Slowest relaxation of a stirred mixture of 4 species

N particles react by
A + B ⇌ A + C, k = 1 forward, 1 back
A + B ⇌ 2B, k = 1 forward, 1 back
A + B ⇌ 2C, k = 1 forward, 1 back
A + B ⇌ C + D, k = 1 forward, 1 back
A + D ⇌ 2B, k = 1 forward, 1 back
B + C ⇌ B + D, k = 1 forward, 1 back
B + D ⇌ C + D, k = 1 forward, 1 back
at rates k·nn′/N, or k·n(n − 1)/N for like reactants. Bound the master equation's least nonzero decay rate Δ, over all compositions, as N → ∞.

All bounds are rounded outwards (lower ones down, upper ones up). The percentage width comes from the printed bounds.

Write dp/dt = −Hp/N. Detailed balance holds at A:B:C:D = 1:1:1:1, so H is similar to a sum of positive terms hᵢⱼ, one for each pair of particles. Two particles: H = [[4,−1,0,−2,0,0,−2,−1], [−1,1,0,0,0,0,0,0], [0,0,1,−2,0,0,0,0], [−1,0,−1,4,0,0,0,0], [0,0,0,0,1,−1,0,0], [0,0,0,0,−1,2,0,−1], [−1,0,0,0,0,0,2,0], [−1,0,0,0,0,−1,0,2]] on AB,AC,AD,BB,BC,BD,CC,CD; and H = 0 on any other pair. So a pair term has norm at most 6.108.

Upper bounds. The fractions obey a′ = −3ab − ad + 2b² + c² + cd, b′ = −2ab + ac + 2ad − 3b² − bd + c² + 2cd, c′ = 4ab − ac − bc + 2bd − 2c² − 2cd, d′ = ab − ad + b² + bc − bd − cd. Near an equilibrium, linear observables are eigenfunctions up to an error of order 1/√N, so each nonzero eigenvalue x of the linearized dynamics is at least Δ. Among the species present, its matrix is minus the Jacobian. For absent species it is instead minus the rate matrix of one such particle in that background, which counts as lost when a reaction leaves two of them. For example, by composition A:B:C:D,
1:0:0:0 has [[0,0,0,0], [0,4,−1,0], [0,−1,1,0], [0,0,0,1]], x(x − 1)(x² − 5x + 3) = 0, so Δ ≤ (5 − √13)/2 ≤ 0.6973.
0:0:0:1 has [[1,0,0,0], [0,2,−1,0], [0,−1,2,0], [0,0,0,0]], x(x − 1)²(x − 3) = 0, so Δ ≤ 1.
1:1:1:1 has [[4,−1,−3,0], [−1,9,−5,−3], [−3,−5,8,0], [0,−3,0,3]]/4, x(16x³ − 96x² + 159x − 69) = 0, so Δ ≤ 0.6848.

Lower bounds. H² sums products of pair terms that coincide (≥ 0), share one particle (T) or are disjoint (R ≥ 0). If T + tR ≥ κH for n particles and some fixed t, averaging over the n-subsets of N particles gives T + tR(n − 3)/(N − 3) ≥ κH(N − 2)/(n − 2). For large N the left side is at most H², so Δ ≥ κ/(n − 2).

Lower bounds on Δ as n grows. Knabe's version uses only the n-particle gap ε and the pair term's norm, and the other columns are κ/(n − 2):
n | largest matrix | gap ε of H ≥ | Knabe (ε − 6.108)/(n − 2) | t = 0 | t = 1 | t = 100 | seconds
3 | 18 | 1.135 | none | fails (≈ −1.8) | fails (≈ −1.8) | fails (≈ −1.8) | 0.02
4 | 33 | 1.595 | none | fails (≈ −0.95) | fails (≈ −0.67) | 0.135 | 0.03
5 | 54 | 2.109 | none | fails (≈ −0.57) | fails (≈ −0.25) | 0.444 | 0.04
7 | 118 | 3.348 | none | fails (≈ −0.22) | 0.128 | 0.642 | 0.06
10 | 284 | 5.532 | none | fails (≈ −0.024) | 0.380 | 0.6776 | 0.3

So 0.6776 ≤ Δ ≤ 0.6848, a width of 1.1% of the upper bound. A worst state (uncertified) at n = 10, t = 100 has mean composition 28:22:23:27%, against 25:25:25:25% for the best equilibrium above.